A two-dimensional exciton moving across a magnetic field

An electron and a hole with mass ratio m_h/m_e = 4 have pseudomomentum K = 0.125 across a field B = 0.5, which puts their guiding centres K/B = 0.25 apart. In units with reduced mass and Coulomb coupling 1, their relative motion has H = ½(p + A)² + 0.02(x − 0.25)² + 0.02y² − 1/r, with A = (−0.15y, 0.15x). Enclose E, the lowest level, in the 2D continuum.

Bounds, including intermediate ones, are rounded outwards (lower ones down, upper ones up). Gaps and percentages come from the printed numbers.

Expanded, H = H₀ − 1/r with H₀ = ½p² + 0.03125r² − 0.01x + 0.15L_z + 0.00125. Its normal modes have Ω⁴ − 0.17Ω² + 0.0016 = 0, or Ω = 0.1 and 0.4. So its spectrum starts at E₀ = 0.25.

By the diamagnetic inequality, 0.4985(p + A)² − 1/r ≥ −2/0.997. The rest of H is at least 0.010, so E ≥ −1.997. Giving 0.315p² to the attraction puts its level n = 1/2 at −2/0.63. Then H₀ − 0.315p² has Ω⁴ − 0.09125Ω² + 3.906e-7 = 0, or Ω = 0.002069 and 0.3021; and a classical minimum of −0.02835, so it's at least 0.123. Together, E ≥ −3.052. From above, the trial function e^(−λr) with n, m = 1/2, 0 has ⟨H⟩ = 0.5λ² − 2λ + 0.00125 + (3/64)/λ², and λ = 2 gives E ≤ −1.987.

To prove E ≥ ε, show that H − ε has no negative eigenvalue. For a share t of the kinetic energy, write H − ε = [t(p² + λ²)/2 − 1/r] + W. The bracket is diagonal in the Sturmians, which are Coulomb functions with the common exponent λ and ⟨1/r⟩ = 1. Its entries are tλn − 1, with n = radial nodes + |m| + ½, so only the first few are negative. If W ≥ 0, then W ≥ WP(PWP)⁻¹PW for any projector P (Aronszajn), and with P on a few Sturmians that leaves a finite matrix. For one function φ, with w = ⟨s, Wφ⟩ on each Sturmian s, the determinant changes sign, so that one negative eigenvalue is lifted, if ⟨φ, Wφ⟩ + Σw²/(tλn − 1) < 0. Sturmians left out of a table have w = 0.

Take t = 0.63, λ = 2 and ε = −1.99. Then H₀ − 0.315p² has Ω⁴ − 0.09125Ω² + 3.9063e-7 = 0, or Ω = 0.0020691 and 0.30207; and a classical minimum of −0.02835, so it's at least 0.12371. That is at least ε + tλ²/2 = −0.73, so W ≥ 0. For the single Sturmian φ with n, m = 1/2, 0, which L_z annihilates,
  Wφ = [0.37/r − 0.00875 + 0.03125r² − 0.01x]φ.
The table has each operator's element between s and φ at λ = 1. By scaling, w is their sum with the weights −0.00875/2 = −0.004375, 0.03125/2³ = 0.00390625 and −0.01/2² = −0.0025, plus 0.37 for s = φ.
s (n, m) | overlap | r² | x | w | tλn − 1 | w²/(tλn − 1)
1/2, 0 | 1/2 | 3/4 | 0 | 0.37074 | −0.37 | −0.37148
3/2, 0 | −1/2 | −9/4 | 0 | −0.0066016 | 0.89 | 4.90e-5
3/2, 1 | 0 | 0 | 3√2/8 | −0.0013258 | 0.89 | 1.97e-6
3/2, −1 | 0 | 0 | 3√2/8 | −0.0013258 | 0.89 | 1.97e-6
5/2, 0 | 0 | 9/4 | 0 | 0.0087891 | 2.15 | 3.59e-5
5/2, 1 | 0 | 0 | −√6/8 | 7.6547e-4 | 2.15 | 2.73e-7
5/2, −1 | 0 | 0 | −√6/8 | 7.6547e-4 | 2.15 | 2.73e-7
7/2, 0 | 0 | −3/4 | 0 | −0.0029297 | 3.41 | 2.52e-6
The last column and ⟨φ, Wφ⟩ = 0.37074 add up to −6.5e-4 < 0. That lifts the bracket's only negative entry, so E ≥ −1.99.

Now P takes all Sturmians with n ≤ N. The upper bound is Rayleigh–Ritz's in the same shells, with its own λ, and both are checked in interval arithmetic.
N | functions | λ | t | lower | upper | gap/binding | seconds, given λ
1/2 | 1 | 2 | 0.63 | −1.98737 | −1.98703 | 1.5e-4 | 0.01
3/2 | 4 | 2.2 | 0.63 | −1.9871898 | −1.987172 | 8.0e-6 | 0.01
5/2 | 9 | 2.5 | 0.63 | −1.9871843 | −1.9871802 | 1.8e-6 | 0.01
9/2 | 25 | 2 | 0.63 | −1.9871830602 | −1.9871830516 | 3.8e-9 | 0.02
The binding energy obeys 2.2371830516 ≤ E₀ − E ≤ 2.2371830602, and relative gaps use its lower end. The earlier lower bounds fall short of the best upper one by 0.44% (diamagnetic inequality), 48% (shared kinetic energy) and 0.13% (one-function projection).

Perturbation theory from −2 adds 0.01296875 at first order, and −1.516342e-4 (|m| = 0) and −8.203125e-6 (|m| = 1) at second order. Its total, −1.98719109, is below the best lower bound by 0.00036% of the binding energy.

The best Ritz function's moments (uncertified), with the first trial's in brackets, are ⟨1/r⟩ ≈ 4.02 (4.00), ⟨x²⟩ ≈ 0.183 (0.188), ⟨y²⟩ ≈ 0.183 (0.188), ⟨x⟩ ≈ 0.00155 (0) and ⟨L_z⟩ ≈ −5.02e-7 (0).

Varying K/B, which leaves E₀ the same:
K/B | binding at least | at most
0.025 | 2.2384 | 2.2385
0.15 | 2.2379 | 2.2380
0.25 | 2.2371 | 2.2372
0.325 | 2.2363 | 2.2364

The lowest level of H + gx is concave in g, and its slope is the mean ⟨x⟩. So the chords between lower bounds at ±g and E ≤ −1.9871830516 enclose that mean.
g | lower at g | lower at −g | mean ≥ | ≤
0.003 | −1.9871790952 | −1.9871884247 | 0.00131 | 0.00180
0.0003 | −1.9871826007 | −1.9871835336 | 0.00150 | 0.00161
0.00003 | −1.9871830136 | −1.9871831069 | 0.00126 | 0.00185
The exciton's velocity is dE/dK = 0.08·(0.25 − ⟨x⟩), so 0.0198712 ≤ dE/dK ≤ 0.0198800, against 0.02 without the field.